Anticommutation bounds for the Kitaev model in a field on a trivalent cage of 1 triangle, 5 quadrilaterals, 1 pentagon and 2 heptagons

With Pauli matrices X, Y, Z on 14 sites, H is the sum of
−XᵢXⱼ on i–j = 1–2, 3–4, 5–6, 7–8, 9–10, 11–14, 12–13
−2YᵢYⱼ on i–j = 1–3, 2–10, 4–5, 6–7, 8–13, 9–14, 11–12
−3ZᵢZⱼ on i–j = 1–5, 2–3, 4–7, 6–12, 8–9, 10–11, 13–14
−Zᵢ on every site
Bound its lowest eigenvalue E₀.

Bounds, including those on the stars' eigenvalues, are rounded outwards (lower ones down, upper ones up). Percentages come from the printed bounds.

The 35 terms alone give E₀ ≥ −21×1 − 7×2 − 7×3 = −56. If strings P anticommute in pairs, (Σ cP)² = Σ c². Split H into such groups, and add up their minima:
  −X₁X₂ − 2Y₁Y₃ − 3Z₂Z₃ ≥ −√14
  −X₃X₄ − Z₄ ≥ −√2
  −X₅X₆ − 2Y₄Y₅ − 3Z₁Z₅ ≥ −√14
  −X₇X₈ − 2Y₆Y₇ − 3Z₄Z₇ ≥ −√14
  −X₉X₁₀ − 2Y₂Y₁₀ − 3Z₁₀Z₁₁ ≥ −√14
  −X₁₁X₁₄ − 2Y₉Y₁₄ − 3Z₁₃Z₁₄ ≥ −√14
  −X₁₂X₁₃ − 2Y₁₁Y₁₂ − 3Z₆Z₁₂ ≥ −√14
  −2Y₈Y₁₃ − 3Z₈Z₉ ≥ −√13
  the 13 terms left, one by one, ≥ −13
So E₀ ≥ −6×√14 − √2 − √13 − 13×1 ≥ −40.470.

Halving some terms between two groups does better:
  −0.5X₁X₂ − Y₁Y₃ − 3Z₁Z₅ ≥ −√10.25
  −0.5X₁X₂ − Y₂Y₁₀ − 3Z₂Z₃ ≥ −√10.25
  −0.5X₃X₄ − Y₁Y₃ − Z₃ ≥ −1.5
  −0.5X₃X₄ − Y₄Y₅ − 3Z₄Z₇ ≥ −√10.25
  −0.5X₅X₆ − Y₄Y₅ − Z₅ ≥ −1.5
  −0.5X₅X₆ − Y₆Y₇ − Z₆ ≥ −1.5
  −0.5X₇X₈ − Y₆Y₇ − Z₇ ≥ −1.5
  −0.5X₇X₈ − Y₈Y₁₃ − 3Z₈Z₉ ≥ −√10.25
  −0.5X₉X₁₀ − Y₂Y₁₀ − 3Z₁₀Z₁₁ ≥ −√10.25
  −0.5X₉X₁₀ − Y₉Y₁₄ − Z₉ ≥ −1.5
  −0.5X₁₁X₁₄ − Y₉Y₁₄ − 3Z₁₃Z₁₄ ≥ −√10.25
  −0.5X₁₁X₁₄ − Y₁₁Y₁₂ − Z₁₁ ≥ −1.5
  −0.5X₁₂X₁₃ − Y₈Y₁₃ − Z₁₃ ≥ −1.5
  −0.5X₁₂X₁₃ − Y₁₁Y₁₂ − 3Z₆Z₁₂ ≥ −√10.25
  the 7 terms left, one by one, ≥ −7
So E₀ ≥ −7×√10.25 − 7×1.5 − 7×1 ≥ −39.911.

Or split H into stars, each with the field on a site and half of each of its bonds. Their lowest eigenvalues are at least −2.739 for {1…14}, so E₀ ≥ −38.346.

From above, take a stabilizer state with Z₁ = Z₂ = Z₃ = Z₄ = Z₅ = Z₆ = Z₇ = Z₈ = Z₉ = Z₁₀ = Z₁₁ = Z₁₂ = Z₁₃ = Z₁₄ = +1. Then Z₁Z₅ = Z₁·Z₅ = +1, Z₂Z₃ = Z₂·Z₃ = +1, Z₄Z₇ = Z₄·Z₇ = +1, Z₆Z₁₂ = Z₆·Z₁₂ = +1, Z₈Z₉ = Z₈·Z₉ = +1, Z₁₀Z₁₁ = Z₁₀·Z₁₁ = +1 and Z₁₃Z₁₄ = Z₁₃·Z₁₄ = +1. The other 14 terms average 0, as each anticommutes with one of these (X₁X₂ with Z₁, X₃X₄ with Z₃, X₅X₆ with Z₅, X₇X₈ with Z₇, X₉X₁₀ with Z₉, X₁₁X₁₄ with Z₁₁, X₁₂X₁₃ with Z₁₂, Y₁Y₃ with Z₁, …). So E₀ ≤ −7×3 − 14×1 = −35.

A Lanczos vector on 16,384 states certifies E₀ ≤ −37.19184. Relative to that upper bound, the groups are 7.3% off, the stars 3.1% and the stabilizer state 5.9%. A moment bound minimizes ⟨H⟩ requiring only ⟨O†O⟩ ≥ 0, for O in the span of 1 and:
  the 42 single Paulis (287 moments after symmetry): E₀ ≥ −42.631, 15% off
  the 35 terms, knowing only which anticommute (Lovász): E₀ ≥ −38.341, 3.1% off
  the terms, with their true products (539 moments, 0.1 s): E₀ ≥ −37.598, 1.1% off

Uncertified means of each type of term:
term | Lovász | last relaxation | a ground state
XX | 0.183 | 0.146 | 0.121
YY | 0.365 | 0.293 | 0.253
ZZ | 0.913 | 0.926 | 0.923
Z | 0.913 | 0.931 | 0.958